Ising model on the hyperoctagon lattice: how to share the energy among clusters

The infinite hyperoctagon lattice has sites (1,0,−1), (0,0,0), (−1,1,0), (0,−1,1), repeated with periods (2,2,2), (2,−2,2) and (−2,2,2), with metric R² = x² + y² + z². Each site has a spin σ = ±1, and H = Σ J σᵢσⱼ, counting each pair once, with couplings labelled by symmetry class.

class | R² | example | pairs per site
1 | 2 | (0,0,0) to (−1,1,0) | 3/2
2 | 6 | (2,1,−1) to (0,0,0) | 3
3 | 10 | (0,0,0) to (3,1,0) | 3

Bound the ground-state energy per site, E₀, for (J₁, J₂, J₃) = (8, 1, −1), (4, 2, 1) and (−5, 1, 1).

With spatial averages C = ⟨σᵢσⱼ⟩, the energy per site is E = (3/2)J₁C₁ + 3J₂C₂ + 3J₃C₃. If a cluster's energy ε averages to E over its symmetry images, then E₀ ≥ min ε. Equal shares divide each coefficient by the number of such terms in the cluster. Optimized shares, from a linear program, move weight between terms that are congruent under the lattice's symmetries. Consistent marginals also allow differences of congruent products that are not in H, which average to zero too. Every bound is checked exactly on all states. The clusters need not be nested, and a site's letter also stands for its value.

sites | cluster | terms in C₁, C₂, C₃ | states up to symmetry
4 | a (1,0,−1), b (2,1,−1), c (0,0,0), d (−1,1,0) | 3, 2, 1 | 10
6 | a (1,0,−1), b (−2,1,−1), c (0,0,0), d (−1,1,0), e (0,−1,1), f (−1,2,1) | 5, 6, 2 | 24
8 | a (2,1,−1), b (0,0,0), c (−1,1,0), d (3,1,0), e (−1,2,1), f (3,2,1), g (0,3,1), k (2,2,2) | 6, 6, 6 | 76
10 | a (1,−1,−2), b (1,0,−1), c (−2,1,−1), d (2,1,−1), e (0,0,0), f (−1,1,0), g (−1,−2,1), k (0,−1,1), l (−1,2,1), m (1,−1,2) | 9, 12, 6 | 208
12 | a (−2,−2,−2), b (1,−1,−2), c (1,0,−1), d (−2,1,−1), e (2,1,−1), f (0,0,0), g (−1,1,0), k (−1,−2,1), l (0,−1,1), m (−1,2,1), o (1,−1,2), p (2,2,2) | 9, 12, 12 | 768

The 6-site cluster can be checked by hand. The table below lists its states up to symmetry and a flip of all spins, with their sums of the terms in C₁, C₂, C₃, and their energies.
For (8, 1, −1), equal shares for (C₁, C₂, C₃) are (12/5, 1/2, −3/2), which gives ε₁ ≥ −56/5. Adding −(2/5)(ad + bc + cf + de) + (4/5)(ae + bf), which averages to 0, gives ε₁′ ≥ −8.
For (4, 2, 1), equal shares are (6/5, 1, 3/2), which gives ε₂ ≥ −31/5. Adding (3/10)(ad + bc + cf + de) − (3/5)(ae + bf), which averages to 0, gives ε₂′ ≥ −5.
For (−5, 1, 1), equal shares are (−3/2, 1/2, 3/2), which gives ε₃ ≥ −17/2. Adding −(1/4)(ad + bc + cf + de) + (1/2)(ae + bf), which averages to 0, gives ε₃′ ≥ −13/2.

abcdef | sums of its terms | 10ε₁ | 5ε₁′ | 10ε₂ | 5ε₂′ | 2ε₃ | 2ε₃′
++++++ | 5, 6, 2 | 120 | 60 | 150 | 75 | −3 | −3
+++++− | 3, 2, 0 | 82 | 37 | 56 | 31 | −7 | −8
++++−− | 1, −2, 2 | −16 | −16 | 22 | 17 | 1 | −1
+++−++ | −1, 2, 2 | −44 | −14 | 38 | 13 | 11 | 13
+++−+− | 1, −2, 0 | 14 | 11 | −8 | −7 | −5 | −4
+++−−+ | −3, 2, 0 | −62 | −35 | −16 | −5 | 11 | 10
+++−−− | −1, −2, 2 | −64 | −40 | −2 | 5 | 7 | 5
++−−++ | −3, −2, 2 | −112 | −40 | −26 | −25 | 13 | 17
++−−+− | −1, −2, 0 | −34 | −13 | −32 | −19 | 1 | 2
+−+++− | 1, 2, −2 | 64 | 40 | 2 | −5 | −7 | −5
+−++−+ | 1, −2, −2 | 44 | 14 | −38 | −13 | −11 | −13
+−+−+− | 3, −2, −2 | 92 | 62 | −14 | −19 | −17 | −13
+−+−−+ | −1, −2, −2 | −4 | −10 | −62 | −25 | −5 | −7
+−−++− | −5, 6, −2 | −60 | −30 | −30 | −15 | 15 | 15

For (8, 1, −1), take σ = −1 only at (0,0,0), (3,1,0), (0,−1,1), (−1,2,1), (−2,2,2), (1,3,2), (1,0,3), (2,1,3), with periods (4,4,0), (4,0,4), (0,4,4) (16-site cell). Its moments (C₁, C₂, C₃) are (−1/2, 0, 1/2), so E₀ ≤ −15/2. The table gives a lowest state of each cluster under equal shares, and its lower bounds. Gaps, in brackets, are relative to the ordering energy (a uniformly random configuration’s energy minus this one’s), 15/2. Consistent marginals gain nothing over optimized shares on these clusters.

sites | lowest state | equal | optimized
4 | +−+− | −10 (33%) | −8 (6.7%)
6 | ++−−++ | −56/5 (49%) | −8 (6.7%)
8 | +−+−−++− | −12 (60%) | −15/2
10 | +−+++−−++− | −28/3 (24%) | −8 (6.7%)
12 | ++−+++−−++−+ | −28/3 (24%) | −15/2

So E₀ = −15/2. On 4 sites equal shares pick +−+−, which, averaged over the cluster's symmetries, gives ⟨ac⟩ = 1 but ⟨ab⟩ = −1, although these are congruent.

For (4, 2, 1), take σ = −1 only where z ≡ 1 mod 2 (4-site cell). Its moments are (−1/3, −1/3, −1/3), so E₀ ≤ −5. Gaps, in brackets, are relative to the ordering energy, 5. Consistent marginals gain nothing over optimized shares on these clusters. An entry “same” repeats the bound to its left.

sites | lowest state | equal | optimized
4 | ++−− | −7 (40%) | −6 (20%)
6 | +−+−−+ | −31/5 (24%) | −5
8 | +−−++−+− | −7 (40%) | −6 (20%)
10 | ++−−−++−++ | −5 | same
12 | ++−−−++−+−−+ | −5 | same

So E₀ = −5.

For (−5, 1, 1), take σ = −1 only where x − y − z ≡ 0, 2 mod 8 (16-site cell). Its moments are (1/2, 0, −1/2), so E₀ ≤ −21/4. Gaps, in brackets, are relative to the ordering energy, 21/4. Consistent marginals gain nothing over optimized shares on these clusters.

sites | lowest state | equal | optimized
4 | ++−− | −17/2 (62%) | −13/2 (24%)
6 | +−+−+− | −17/2 (62%) | −13/2 (24%)
8 | +−−++−+− | −17/2 (62%) | −21/4
10 | ++−+−−+−+− | −13/2 (24%) | same
12 | +++−+−−−−−−+ | −35/6 (11%) | −21/4

So E₀ = −21/4.

The linear programs for the two largest clusters took 0.09 s on 10 sites and 0.2 s on 12 sites.